How much do the electrons of Cf²⁵⁺ repel?

The californium ion Cf²⁵⁺ has 73 electrons and a fixed nucleus, with H = Σᵢ(−½∇ᵢ² − 98/rᵢ) + W (continuum, nonrelativistic, atomic units), where W sums 1/rᵢⱼ over 2628 pairs. Bound ⟨W⟩ and ⟨Σ1/rᵢ⟩ in an exact ground state, of energy E.

Bounds are rounded outwards (lower ones down, upper ones up). The gap and percentages come from the printed numbers.

The Hartree–Fock determinant [Xe] 4f¹⁴ 5d⁵ ⁶S gives E ≤ −29582. So for any number t, a lower bound L on H + tW gives, in the ground state, t⟨W⟩ ≥ L − E ≥ L + 29582. Smearing the 73 electrons to Gaussians of width s lowers their repulsion, and their difference from a screening charge (charges q shaped like exp(−r²/a²)) has a positive Coulomb energy. Dropping that square gives Onsager's inequality W ≥ Σᵢu(rᵢ) − D, with u(r) = maxₛ[Σq erf(r/√(a² + s²))/r − 1/(√(2π)s)] and D = ΣΣqq′/√(π(a² + a′²)). That leaves independent electrons, whose lowest levels we add up. At t = 0, (q, a) = (3.3, 0.02), (13.2, 0.071), (32.1, 0.21), (24.1, 0.48) gives D ≤ 9618.98 (the unrounded sum of self-energies near 217, 979, 1957, 483 and cross terms near 666, 567, 187, 2157, 740, 1666). At a few radii, with one term for each Gaussian and the smeared electron's self-energy last, adding the terms as rounded:

r | best s | u(r) | screened charge 98 − ru
0.01 | 0.011 | 153 + 206 + 172 + 57 − 36 = 552 | 92.5
0.03 | 0.016 | 99 + 194 + 171 + 57 − 25 = 496 | 83.1
0.1 | 0.035 | 33.0 + 122.2 + 158.4 + 55.7 − 11.4 = 357.9 | 62.2
0.3 | 0.083 | 11.0 + 44.0 + 100.6 + 49.5 − 4.8 = 200.3 | 37.9
1 | 0.35 | 3.30 + 13.20 + 32.08 + 23.68 − 1.14 = 71.12 | 26.9

Lower bounds on the filled levels of −½∇² − 98/r + u are 1s² −4265.74, 2s² −775.25, 2p⁶ −754.36, 3s² −219.59, 3p⁶ −208.85, 3d¹⁰ −188.27, 4s² −75.44, 4p⁶ −70.25, 4d¹⁰ −60.40, 4f¹⁴ −46.70, 5s² −33.46, 5p⁶ −31.19, 5d⁵ −27.02, so E ≥ −20402.46 − 9618.98 ≥ −30022. That gap, 440 or 1.5% of the upper bound's size, gets divided by t, so t can't be small, while a large t distorts the atom.

The ground state's kinetic energy is |E| (virial theorem), so rescaling it gives the sharper 2|E| − t⟨W⟩ ≤ 2√(|E||L|). As |E| − √(|E||L|) grows with |E| here, 29582 may stand for |E|. The table shows both versions.

t | L | ⟨W⟩, plain | ⟨W⟩, rescaled
−1 | −40914 | ≤ 11332 | ≤ 10416
−0.95 | −40284 | ≤ 11266 | ≤ 10398
−0.7 | −37266 | ≤ 10978 | ≤ 10345
−0.5 | −35011 | ≤ 10858 | ≤ 10401
−0.3 | −32901 | ≤ 11064 | ≤ 10770
−0.2 | −31903 | ≤ 11605 | ≤ 11386
−0.1 | −30943 | ≤ 13610 | ≤ 13457
0.1 | −29142 | ≥ 4400 | ≥ 4416
0.2 | −28305 | ≥ 6385 | ≥ 6455
0.3 | −27513 | ≥ 6896 | ≥ 7021
0.5 | −26109 | ≥ 6946 | ≥ 7162
0.7 | −25001 | ≥ 6544 | ≥ 6819
1 | −23653 | ≥ 5929 | ≥ 6260

At t = −0.7, with u and D multiplied by 0.3, (q, a) = (2.8, 0.018), (11.7, 0.061), (34.3, 0.16), (24.1, 0.33) gives 0.3D ≤ 3697.58 (the unrounded sum of self-energies near 52.1, 269, 880, 211 and cross terms near 174, 202, 69.1, 793, 284, 763) and, per electron, the lower bounds 1s² −4615.82, 2s² −1050.98, 2p⁶ −1043.79, 3s² −422.61, 3p⁶ −418.38, 3d¹⁰ −410.37, 4s² −220.54, 4p⁶ −218.11, 4d¹⁰ −213.55, 4f¹⁴ −207.30, 5s² −134.82, 5p⁶ −133.44, 5d⁵ −130.89, so H + tW ≥ −33567.71 − 3697.58 ≥ −37266. Hence ⟨W⟩ ≤ 2(29582 − √(29582 × 37266))/(−0.7) ≤ 10345.

At t = 0.5, with u and D multiplied by 1.5, (q, a) = (4.4, 0.024), (16.3, 0.091), (30.2, 0.3), (16.1, 0.98) gives 1.5D ≤ 10278.89 (the unrounded sum of self-energies near 483, 1747, 1819, 158 and cross terms near 1290, 747, 122, 2658, 451, 803) and, per electron, the lower bounds 1s² −4109.74, 2s² −662.63, 2p⁶ −633.84, 3s² −146.52, 3p⁶ −133.07, 3d¹⁰ −107.48, 4s² −27.31, 4p⁶ −21.89, 4d¹⁰ −12.04, 5s² −2.22, 5p⁶ −0.72, 19 at the edge of the continuum −0.01, so H + tW ≥ −15829.35 − 10278.89 ≥ −26109. Hence ⟨W⟩ ≥ 2(29582 − √(29582 × 26109))/0.5 ≥ 7162.

So 7162 ≤ ⟨W⟩ ≤ 10345, around the determinant's 9296. The width is 34% of that value and 7.2 times the energy gap, and rescaling removed 19% of the plain interval. The virial theorem also gives 98⟨Σ1/rᵢ⟩ = ⟨W⟩ + 2|E|, so ⟨Σ1/rᵢ⟩ is between (7162 + 59164)/98 ≥ 676 and (10345 + 60044)/98 ≤ 719. The determinant has 2 × 97.4 + 2 × 23.2 + 6 × 23.2 + 2 × 9.2 + 6 × 9.2 + 10 × 9.1 + 2 × 4.2 + 6 × 4.2 + 10 × 4.0 + 14 × 3.8 + 2 × 2.1 + 6 × 2.1 + 5 × 1.9 ≈ 698, subshell by subshell. The ratio of repulsion to nuclear attraction, ⟨W⟩/(⟨W⟩ + 2|E|), lies between 0.106 and 0.149.